Ising model on the centred rectangular lattice, with J₁, J₂, J₃, Y and h

The infinite centred rectangular lattice consists of the integer points (x, y) with x + y even, with metric R² = x² + 2y². Each site has a spin σ = ±1, and H = Σ J σᵢσⱼ + Σ Y σᵢσⱼσₖσₗ − Σ h σᵢ, counting each pair once, with couplings labelled by symmetry class. Y acts on every image of the rhombus (1,−1), (0,0), (2,0), (1,1) (1 per site).

class | R² | example | pairs per site
1 | 3 | (0,0) to (1,1) | 2
2 | 4 | (0,0) to (2,0) | 1
3 | 8 | (0,0) to (0,2) | 1

Bound the ground-state energy per site, E₀, for (J₁, J₂, J₃, Y, h) = (12, 6, 9, −1, 2), (3, 1, 2, 1, 14), (3, −1, 3, 1, 1), (4, 4, 1, −1, 14) and (3, 1, 2, −1, 12).

With spatial averages M = ⟨σ⟩, C = ⟨σᵢσⱼ⟩ and U = ⟨σᵢσⱼσₖσₗ⟩, the energy per site is E = 2J₁C₁ + J₂C₂ + J₃C₃ + YU − hM. An inequality that holds in every state of a small cluster can be averaged over all the cluster's symmetry images. That makes it a linear constraint on these moments in any configuration, periodic or not. Below, a, b, c, … are the values on a cluster's sites, in order, and brackets give the classes of their pairs. Each step adds a constraint that the last optimum violates, and minimizes E again. The steps were picked from a wider search, with the final certificate known.

For (12, 6, 9, −1, 2), E = −2M + 24C₁ + 6C₂ + 9C₃ − U. Term by term, E ≥ −42 at the moments (M, C₁, C₂, C₃, U) = (1, −1, −1, −1, 1).
On the pair a (0,0), b (0,2) [in class 3], L₁ = ⟨(1−a)(1−b)⟩ = 1 − 2M + C₃ ≥ 0. It was −2 at the last optimum; now linear programming gives E ≥ −40 at (0, −1, −1, −1, 1).
On the triangle a (0,0), b (1,1), c (0,2) [ab, bc in class 1; ac in 3], ⟨(a+b+c)²⟩ = 3 + 4C₁ + 2C₃ ≥ 1, as the sum is odd, so L₂ = 1 + 2C₁ + C₃ ≥ 0. It was −2; now E ≥ −24 at (1, −1, −1, 1, 1).
On (0,0), (2,0) [in class 2], L₃ = ⟨(1−a)(1−b)⟩ = 1 − 2M + C₂ ≥ 0. It was −2; now E ≥ −22 at (0, −1, −1, 1, 1).
On (0,0), (2,0), (1,1) [ac, bc in 1; ab in 2], (a+b+c)² ≥ 1 gives L₄ = 1 + 2C₁ + C₂ ≥ 0. It was −2; now E ≥ −16 at (0, 0, −1, −1, 1).
The certificate is E + 16 = 9L₂ + L₃ + 3L₄ + 2(1 + C₂) + (1 − U), in which no term is negative. From above, a search of periodic cells suggests σ = −1 only where x − y ≡ 0 mod 4 (2-site cell). Per cell 2 of 4, 2 of 2 and 2 of 2 pairs are antiparallel, which matches the optimum, so E₀ = −16.
Relative to the ordering energy (a uniformly random configuration’s energy minus this one’s), 16, the gap went 163%, 150%, 50%, 38%, 0, and dropping one constraint reopens it to 75% (L₂) or 38% (L₄). Dropping just L₃ costs nothing. For general couplings the multipliers are J₃ on L₂, h/2 on L₃, J₁ − J₃ on L₄, (2J₂ + 2J₃ − 2J₁ − h)/2 on (1 + C₂) and −Y on (1 − U). Varying h alone, the proof holds for 0 ≤ h ≤ 6.

For (3, 1, 2, 1, 14), E = −14M + 6C₁ + C₂ + 2C₃ + U. With L₁ to L₄, E ≥ −18 at (1, −1, 1, 1, −1).
On (0,0), (1,1) [in class 1], L₅ = ⟨(1−a)(1−b)⟩ = 1 − 2M + C₁ ≥ 0. It was −2; now E ≥ −26/3 at (1/3, −1/3, −1/3, −1/3, −1).
On the rhombus a (1,−1), b (0,0), c (2,0), d (1,1) [ab, ac, bd, cd in 1; bc in 2; ad in 3], ⟨(a+b+c+d−1)²⟩ = 5 − 8M + 8C₁ + 2C₂ + 2C₃ ≥ 1, so L₆ = 2 − 4M + 4C₁ + C₂ + C₃ ≥ 0. It was −4/3; now E ≥ −8 at (1/2, 0, 0, 0, −1).
The certificate is E + 8 = (3/2)L₁ + (1/2)L₃ + 4L₅ + (1/2)L₆ + (1 + U). Take σ = −1 only at (0,0), with periods (2,2), (2,−2) (4-site cell). Per cell 4 of 8, 2 of 4 and 2 of 4 pairs are antiparallel, which matches the optimum, so E₀ = −8.
Relative to the ordering energy, 8, the gap went 125%, 8.3%, 0, and dropping one constraint reopens it to 25% (L₁), 8.3% (L₃), 50% (L₅) or 8.3% (L₆). The simpler choice of σ = −1 only where y ≡ 0 mod 3 (3-site cell) has moments (1/3, −1/3, 1, −1/3, −1/3), so the certificate's nonzero terms are L₃ = 4/3 and 1 + U = 2/3, and it lies (1/2)·(4/3) + 2/3 = 4/3 above the lower bound.

For (3, −1, 3, 1, 1), E = −M + 6C₁ − C₂ + 3C₃ + U. With L₁ to L₆, E ≥ −16/3 at (1/3, −1/3, 1, −1/3, −1).
On the rhombus a (1,−1), b (0,0), c (2,0), d (1,1), add these lines, whose means follow the arrows:
  −bc → −C₂
  −ad → −C₃
  abcd → U
Over 2⁴ states the least sum is −1, so L₇ = 1 − C₂ − C₃ + U ≥ 0. It was −2/3; now E ≥ −5 at (0, 0, 1, −1, −1).
The certificate is E + 5 = (1/2)L₁ + 3L₂ + (1/2)L₇ + (1/2)(1 − C₂) + (1/2)(1 + U). Take σ = −1 only where y ≡ 0, 1 mod 4 (4-site cell). Per cell 4 of 8, 0 of 4 and 4 of 4 pairs are antiparallel, which matches the optimum, so E₀ = −5.
Relative to the ordering energy, 5, the gap went 6.7%, 0, and dropping one constraint reopens it to 10% (L₁), 110% (L₂) or 6.7% (L₇). For general couplings the multipliers are h/2 on L₁, J₁ on L₂, (2J₁ − 2J₃ + h)/2 on L₇, (2J₃ − 2J₁ − 2J₂ − h)/2 on (1 − C₂) and (2J₃ + 2Y − 2J₁ − h)/2 on (1 + U). Varying h alone, the proof holds for 0 ≤ h ≤ 2. Above 2 the structure is beaten by σ = −1 only where y ≡ 0 mod 3 (3-site cell), with moments (1/3, −1/3, 1, −1/3, −1/3).

For (4, 4, 1, −1, 14), E = −14M + 8C₁ + 4C₂ + C₃ − U. With L₁ to L₇, E ≥ −26/3 at (1/3, −1/3, −1/3, 1, 1).
On the sites of L₇, add:
  −2(a + b + c + d) → −8M
  ab + ac + bd + cd → 4C₁
  bc → C₂
  ad → C₃
  −abcd → −U
Over 2⁴ states the least sum is −3, so L₈ = 3 − 8M + 4C₁ + C₂ + C₃ − U ≥ 0. It was −4/3; now E ≥ −22/3 at (1/3, −1/3, −1/3, 1, −1/3).
The certificate is E + 22/3 = (5/3)L₃ + (2/3)L₄ + (2/3)L₆ + L₈ + (2/3)(1 − C₃). Take σ = −1 only where x ≡ 0 mod 3 (3-site cell). Per cell 4 of 6, 2 of 3 and 0 of 3 pairs are antiparallel, which matches the optimum, so E₀ = −22/3.
Relative to the ordering energy, 22/3, the gap went 18%, 0, and dropping one constraint reopens it to 23% (L₃), 9.1% (L₄) or 18% (L₈). Dropping just L₆ costs nothing. As C₁ = −1/3 − (1/3)L₃ + (1/6)L₄ + (1/6)L₆ + (1/6)(1 − C₃), any configuration within ε of E₀ has −1/3 − (1/5)ε ≤ C₁ ≤ −1/3 + (1/4)ε.

For (3, 1, 2, −1, 12), E = −12M + 6C₁ + C₂ + 2C₃ − U. With L₁ to L₈, E ≥ −16/3 at (1/3, −1/3, 1, −1/3, −1/3).
The certificate is E + 16/3 = (2/3)L₁ + (2/3)L₅ + (1/3)L₆ + L₈ + (1/3)(1 − C₂). Take σ = −1 only where y ≡ 0 mod 3 (3-site cell). Per cell 4 of 6, 0 of 3 and 2 of 3 pairs are antiparallel, which matches the optimum, so E₀ = −16/3.
Relative to the ordering energy, 16/3, dropping one constraint reopens the gap to 13% (L₁) or 31% (L₈). Dropping just L₅ or L₆ costs nothing. As C₃ = −1/3 + (2/3)L₁ − (4/3)L₅ + (1/3)L₆ + (1/3)(1 − C₂), any configuration within ε of E₀ has −1/3 − 2ε ≤ C₃ ≤ −1/3 + ε.

The searches whose results were kept took 0.5 s.